The best order of 6 unequal ions on a ring

6 classical particles move on a circle of radius 1: 2 of kind A (charge q = 1), 2 of kind B (charge q = 4), 1 of kind C (charge q = 6) and 1 of kind D (charge q = 9). A pair at chord distance r adds qq′/r. Find the order in the ground state, and enclose its energy E₀.

Bounds, including the cost of other orders, are rounded outwards (lower ones down, upper ones up), and the closest rival's energy down and its slack up. Percentages come from the printed bounds.

Clusters first. Each pair is best off diametrically opposite, which gives AA 1 × 0.5, AB 4 × 2, AC 2 × 3, AD 2 × 4.5, BB 1 × 8, BC 2 × 12, BD 2 × 18, CD 1 × 27. So E₀ ≥ 118.5. The sum of a triple's three such pair energies has the minimum (certified as below) AAB 5.032 (×2), AAC 7.158 (×1), AAD 10.305 (×1), ABB 13.321 (×2), ABC 18.665 (×4), ABD 26.573 (×4), ACD 37.140 (×2), BBC 36.823 (×1), BBD 50.162 (×1), BCD 65.133 (×2). Each pair lies in 4 triples, and dividing the total by 4 gives E₀ ≥ 131.66. The 15 clusters of 4, divided by 6, give 142.41. The 6 clusters of 5, divided by 4, give 151.77.

In a fixed cyclic order a pair's angle θ stays between 0 and 2π, and with r = 2 sin(θ/2) its energy has a second derivative of at least (1/8)qq′. Under shifts δ with Σqδ = 0, the pairs' Taylor terms ½ × (1/8)qq′(δ − δ′)² add up to (25/16)Σqδ², as Σq = 25. So trial angles with net torques G (per radian) bound their whole order by E ≥ E_trial − Σ (4/25)G²/q. Take ABCBAD at 0, 44.6, 117.8, 191, 235.6, 297.8 degrees. For each later particle, a row gives the distance, the pair energy and the torque on that particle, each calculated from the angles.
A₁ | 0.759, 5.2707, 6.426 | 1.713, 3.50358, 1.057 | 1.991, 2.00925, −0.097 | 1.769, 0.56524, −0.149 | 1.033, 8.71193, −7.221
B₂ | 1.192, 20.12663, 13.55 | 1.915, 8.35667, 1.262 | 1.991, 2.00925, −0.097 | 1.606, 22.42104, −8.326
C₃ | 1.192, 20.12663, 13.55 | 1.713, 3.50358, 1.057 | 2, 27, 0
B₄ | 0.759, 5.2707, 6.426 | 1.606, 22.42104, 8.326
A₅ | 1.033, 8.71193, 7.221
particle | G | slack
A₁ | −0.016 | 4.1×10⁻⁵
B₂ | 0.037 | 5.5×10⁻⁵
C₃ | 0 | 0
B₄ | −0.037 | 5.5×10⁻⁵
A₅ | 0.016 | 4.1×10⁻⁵
D₆ | 0 | 0
The rows' pair energies sum to 20.0607 + 52.91359 + 50.63021 + 27.69174 + 8.71193. The minimum for ABCBAD is therefore in [160.00797, 160.00817].

trial for ABCBAD | lower | upper | gap/E₀
equal spacing | 143 | 164 | 13%
equilibrium rounded to 5° | 159.52 | 160.12 | 0.37%
equilibrium rounded to 1° | 159.997 | 160.010 | 0.0081%
equilibrium rounded to 0.1° | 160.00797 | 160.00817 | 0.00012%
Measured from the final upper bound, the cluster bounds leave 26%, 18%, 11% and 5.1%.

The closest rival, ABBCAD, taken at 0, 44.3, 107.5, 180.6, 234.3, 298, has the torques −0.0022, 0.0318, −0.0028, 0.0086, 0.0251, −0.0606, so it can't go below its energy less its slack, 160.01361 − 0.00021 = 160.0134. Certifying all 16 orders (up to rotation and reflection) at their equilibria, in interval arithmetic, took 0.02 s.
rank | order | spacings, each to the nearest degree | E, at least
1 | ABCBAD | 45, 73, 73, 45, 62, 62 | 160.008137
2 | ABBCAD | 44, 63, 73, 54, 64, 62 | 160.01357
3 | ABCABD | 45, 73, 51, 44, 85, 62 | 160.137
4 | ABBDAC | 43, 63, 86, 64, 53, 51 | 160.162
5 | ABACBD | 44, 43, 51, 74, 86, 62 | 160.185
6 | AACBBD | 26, 50, 73, 64, 86, 61 | 160.251
7 | ABCADB | 42, 73, 54, 64, 85, 43 | 160.254
8 | ABDBAC | 44, 86, 86, 44, 51, 51 | 160.277
9 | ABBACD | 44, 62, 43, 51, 97, 62 | 160.378
10 | AABCBD | 26, 42, 73, 74, 86, 60 | 160.398
11 | ABABCD | 44, 42, 42, 73, 97, 62 | 160.517
12 | AABDBC | 25, 41, 85, 86, 74, 49 | 160.611
13 | AABBCD | 26, 41, 63, 73, 97, 60 | 160.618
14 | ABABDC | 43, 42, 42, 85, 97, 51 | 160.648
15 | AABBDC | 25, 41, 63, 86, 97, 49 | 160.842
16 | AABCDB | 24, 40, 72, 97, 85, 41 | 161.00
The first equilibrium's energy is at most 160.008138. So 160.008137 ≤ E₀ ≤ 160.008138, and the ground state is ABCBAD. Any inequivalent order costs at least 0.0054 more, about 0.0034% of E₀.